Classical Heisenberg spins on the cation lattice of the Th₃P₄ structure type, with J₁, J₂ and J₃

The infinite cation lattice of the Th₃P₄ structure type has sites (1,0,−2), (−2,1,0), (2,3,0), (0,−2,1), (3,0,2), (0,2,3), repeated with periods (4,4,4), (4,−4,4) and (−4,4,4), with metric R² = x² + y² + z². Each site has a classical unit vector S in three dimensions, and H = Σ J Sᵢ·Sⱼ, counting each pair once, with couplings labelled by symmetry class.

class | R² | example | pairs per site
1 | 14 | (−2,1,0) to (0,−2,1) | 4
2 | 20 | (−2,1,0) to (2,3,0) | 2
3 | 30 | (−2,1,0) to (3,0,2) | 4

Bound the ground-state energy per site, E₀, for (J₁, J₂, J₃) = (5, 1, −4), (−4, 1, 2), (−6, −2, 3) and (−4, 3, 2).

Decimal bounds are rounded outwards (lower ones down, upper ones up). Gaps come from the printed bounds.

The Luttinger–Tisza method relaxes |S| = 1 on every site to ⟨|S|²⟩ = 1 on average. The energy is then a quadratic form in Fourier modes, so E₀ ≥ min λ(k), where λ is the lowest eigenvalue of Λ = ½ Σ J e^(ik·r), summed over the separations r from one sublattice to another. Here k·r = ux + vy + wz, and the sublattices are those of (0,2,3), (2,3,0), (3,0,2), (0,−2,1), (1,0,−2) and (−2,1,0). The nonzero upper entries are
Λ₁₂ = (1/2)J₁(e^(i(2u+v−3w)) + e^(i(−2u−3v+w))) + (1/2)J₃(e^(i(2u+v+5w)) + e^(i(−2u+5v+w)))
Λ₁₃ = (1/2)J₁(e^(i(3u−2v−w)) + e^(i(−u+2v+3w))) + (1/2)J₃(e^(i(−u+2v−5w)) + e^(i(−5u−2v−w)))
Λ₁₄ = (1/2)J₂(e^(i(4u+2w)) + e^(i(4v−2w)) + e^(i(−4v−2w)) + e^(i(−4u+2w)))
Λ₁₅ = (1/2)J₁(e^(i(u−2v+3w)) + e^(i(−3u+2v−w))) + (1/2)J₃(e^(i(5u+2v−w)) + e^(i(u−2v−5w)))
Λ₁₆ = (1/2)J₁(e^(i(2u+3v+w)) + e^(i(−2u−v−3w))) + (1/2)J₃(e^(i(2u−5v+w)) + e^(i(−2u−v+5w)))
Λ₂₃ = (1/2)J₁(e^(i(u−3v+2w)) + e^(i(−3u+v−2w))) + (1/2)J₃(e^(i(5u+v−2w)) + e^(i(u+5v+2w)))
Λ₂₄ = (1/2)J₁(e^(i(2u−v−3w)) + e^(i(−2u+3v+w))) + (1/2)J₃(e^(i(2u−v+5w)) + e^(i(−2u−5v+w)))
Λ₂₅ = (1/2)J₁(e^(i(3u+v+2w)) + e^(i(−u−3v−2w))) + (1/2)J₃(e^(i(−u+5v−2w)) + e^(i(−5u+v+2w)))
Λ₂₆ = (1/2)J₂(e^(i(4u−2v)) + e^(i(2v+4w)) + e^(i(2v−4w)) + e^(i(−4u−2v)))
Λ₃₄ = (1/2)J₁(e^(i(u+2v+3w)) + e^(i(−3u−2v−w))) + (1/2)J₃(e^(i(5u−2v−w)) + e^(i(u+2v−5w)))
Λ₃₅ = (1/2)J₂(e^(i(2u+4v)) + e^(i(2u−4v)) + e^(i(−2u+4w)) + e^(i(−2u−4w)))
Λ₃₆ = (1/2)J₁(e^(i(3u+v−2w)) + e^(i(−u−3v+2w))) + (1/2)J₃(e^(i(−u+5v+2w)) + e^(i(−5u+v−2w)))
Λ₄₅ = (1/2)J₁(e^(i(u+2v−3w)) + e^(i(−3u−2v+w))) + (1/2)J₃(e^(i(5u−2v+w)) + e^(i(u+2v+5w)))
Λ₄₆ = (1/2)J₁(e^(i(2u−v+3w)) + e^(i(−2u+3v−w))) + (1/2)J₃(e^(i(2u−v−5w)) + e^(i(−2u−5v−w)))
Λ₅₆ = (1/2)J₁(e^(i(u−3v−2w)) + e^(i(−3u+v+2w))) + (1/2)J₃(e^(i(5u+v+2w)) + e^(i(u+5v−2w)))

Symmetric points of the zone, with some exact eigenvalues, are:
k₁ = (0°, 0°, 0°): 2J₂ − 2J₁ − 2J₃ (×2), −2J₂ (×3), 4J₁ + 2J₂ + 4J₃
k₂ = (45°, 0°, 0°): 0 (×6)
k₃ = (22.5°, 22.5°, 0°)
k₄ = (22.5°, 22.5°, 22.5°): J₁ − J₃ (×4), 2J₃ − 2J₁ (×2)

For (5, 1, −4), in terms of each class's mean C = ⟨Sᵢ·Sⱼ⟩, the energy per site is E = 20C₁ + 2C₂ − 16C₃ ≥ −38. A squared sum of the spins a, b, c, … of a cluster is never negative, and averaging it over the cluster's symmetry images constrains these means. Brackets give the classes of its pairs. Elaborate squares can do better than simple ones, but are listed only where they match the best bound from λ.
On the tetrahedron a (1,0,−2), b (−1,4,−2), c (−2,1,0), d (2,3,0) [ac, ad, bc, bd in class 1; ab, cd in 2], ⟨|a + b + c + d|²⟩ = 4 + 8C₁ + 4C₂, so L₁ = 1 + 2C₁ + C₂ ≥ 0.
On the 6-site cluster a (4,−2,−1), b (6,1,0), c (2,3,0), d (0,−2,1), e (0,2,3), f (6,−1,4) [ab, ce in 1; ad, bc, bf, de in 2; ac, af, cd in 3; bd, be, df, ef in a further class 4, with R² = 46; ae, cf in a further class 5, with R² = 48], ⟨|2a + b − 2c + d − e − f|²⟩ = 12 + 8C₁ − 4C₂ − 16C₃, so L₂ = 3 + 2C₁ − C₂ − 4C₃ ≥ 0. So E + 18 = 6L₁ + 4L₂ ≥ 0.
In floating point, λ = −2, 0, −14.5668, −18 at the symmetric points. The least found is −18, at k₄.
Coplanar spins at azimuth k·r + φ on the site at r (one φ for each sublattice), with k = (19.4°, 19.4°, 25.6°), φ = (0°, −104.4°, 105.6°, 90.6°, −75°, −105°), all at polar angle 90° (as whenever none is given), have C = (−0.42738, −0.00141, 0.47024) and E ≤ −16.0742. Noncoplanar spins, optimized in the 24-site cell with periods (8,8,0), (8,0,8), (0,8,8) (directions not listed), have C = (−0.478553, 0, 0.478553) and E ≤ −17.2279. So −18 ≤ E₀ ≤ −17.2279. Relative to the size of the upper bound, the gaps were 121% (bonds) and 4.5% (squares). The lower bound used only ⟨|S|²⟩ = 1, so it holds for every mode. The uniform mode has eigenvalue 6, so at magnetization M, E ≥ −18 + 24M², and a field h ≥ 48, which adds −hM, saturates the spins.

For (−4, 1, 2), E = −16C₁ + 2C₂ + 8C₃ ≥ −26.
On the tetrahedron a (−2,1,0), b (2,3,0), c (0,−2,1), d (3,0,2) [ac, bd, cd in 1; ab in 2; ad, bc in 3], ⟨|a − b − c + d|²⟩ = 4 − 6C₁ − 2C₂ + 4C₃, so L₃ = 2 − 3C₁ − C₂ + 2C₃ ≥ 0.
On a (1,0,−2), b (4,−2,−1), c (2,3,0), d (0,−2,1), e (3,0,2) [ab, ac, ad, be, ce, de in 1; ae, bd in 2; bc, cd in 3], L₄ = ⟨|b + c + d − a − e|²⟩ = 5 − 12C₁ + 4C₂ + 4C₃ ≥ 0.
On a (4,2,−3), b (−1,4,−2), c (−2,1,0), d (2,3,0), e (0,−2,1), f (3,0,2) [ad, bc, bd, ce, df, ef in 1; cd in 2; ab, af, cf, de in 3; ac, be in 4; ae, bf in 5], ⟨|a + b + c − d − e + f|²⟩ = 6 − 8C₁ − 2C₂ + 8C₃, so L₅ = 3 − 4C₁ − C₂ + 4C₃ ≥ 0. So E + 74/9 = (8/9)L₃ + (8/9)L₄ + (2/3)L₅ ≥ 0.
Here λ = −6, 0, −6.6850, −6 at the symmetric points. The least found is −6.8661, at k = (15°, 15°, 15°). A grid of N steps along each reciprocal period misses at most B(2π/N)²/8, where B sums bounds on Λ's second derivatives in those phases. With B = 261/16, the grids N = 8, 64, 8192 (refined only where needed, in interval arithmetic) have the least λ = −6.8630, −6.8659, −6.86606, and so prove E₀ ≥ −8.2, −6.886, −6.8661, in 50 s.
Coplanar spins with k = (15°, 30°, 30°), φ = (0°, 90°, 135°, −90°, −45°, 180°) have C = (0.5915, 0.4330, 0.2165) and E ≤ −6.8660. So −6.8661 ≤ E₀ ≤ −6.8660. The gaps were 279% (bonds), 20% (squares) and 0.0015% (Luttinger–Tisza, all from the grid and rounding).

For (−6, −2, 3), E = −24C₁ − 4C₂ + 12C₃ ≥ −40.
On the sites of L₁, ⟨|a + b − c − d|²⟩ = 4 − 8C₁ + 4C₂, so L₆ = 1 − 2C₁ + C₂ ≥ 0. So E + 16 = 6L₃ + 2L₆ + 2(1 − C₁) ≥ 0.
Here λ = −16, 0, −11.2740, −9 at the symmetric points. The least found is −16, at k₁.
Collinear spins with k = (0°, 0°, 0°), φ = (0°, 0°, 0°, 0°, 0°, 0°) have C = (1, 1, 1) and E = −16. So E₀ = −16. The gaps were 150% (bonds) and 0 (squares).

For (−4, 3, 2), E = −16C₁ + 6C₂ + 8C₃ ≥ −30.
On (1,0,−2), (2,−5,0), (3,0,2) [ac in 2; ab, bc in 3], L₇ = ⟨|a + b + c|²⟩ = 3 + 2C₂ + 4C₃ ≥ 0.
On the sites of L₄, ⟨|b + 2c + d − a − e|²⟩ = 8 − 16C₁ + 4C₂ + 8C₃, so L₈ = 2 − 4C₁ + C₂ + 2C₃ ≥ 0. So E + 17/2 = L₄ + (1/2)L₇ + L₈ ≥ 0.
Here λ = −6, 0, −6.7919, −6 at the symmetric points. The least found is −7.7476, at k = (19.5°, 0°, 0°). With B = 297/16, the grids N = 8, 64, 8192 have the least λ = −7.6341, −7.7473, −7.7476, and so prove E₀ ≥ −9.1, −7.770, −7.7477, in 6 s. The eigenvector there would need |S|² = (0.264, 0.264, 2.472, 0.264, 2.472, 0.264) on the sublattices.
Coplanar spins with k = (15°, 15°, −15°), φ = (0°, 180°, 180°, 180°, 0°, 0°) have C = (0.1585, −0.4330, −0.2165) and E ≤ −6.8660. Noncoplanar spins, optimized in the 24-site cell with periods (4,4,4), (8,0,−8), (−4,12,−4) (directions not listed), have C = (0.231518, −0.260923, −0.213166) and E ≤ −6.9751. So −7.7477 ≤ E₀ ≤ −6.9751. The gaps were 330% (bonds), 22% (squares) and 11% (Luttinger–Tisza).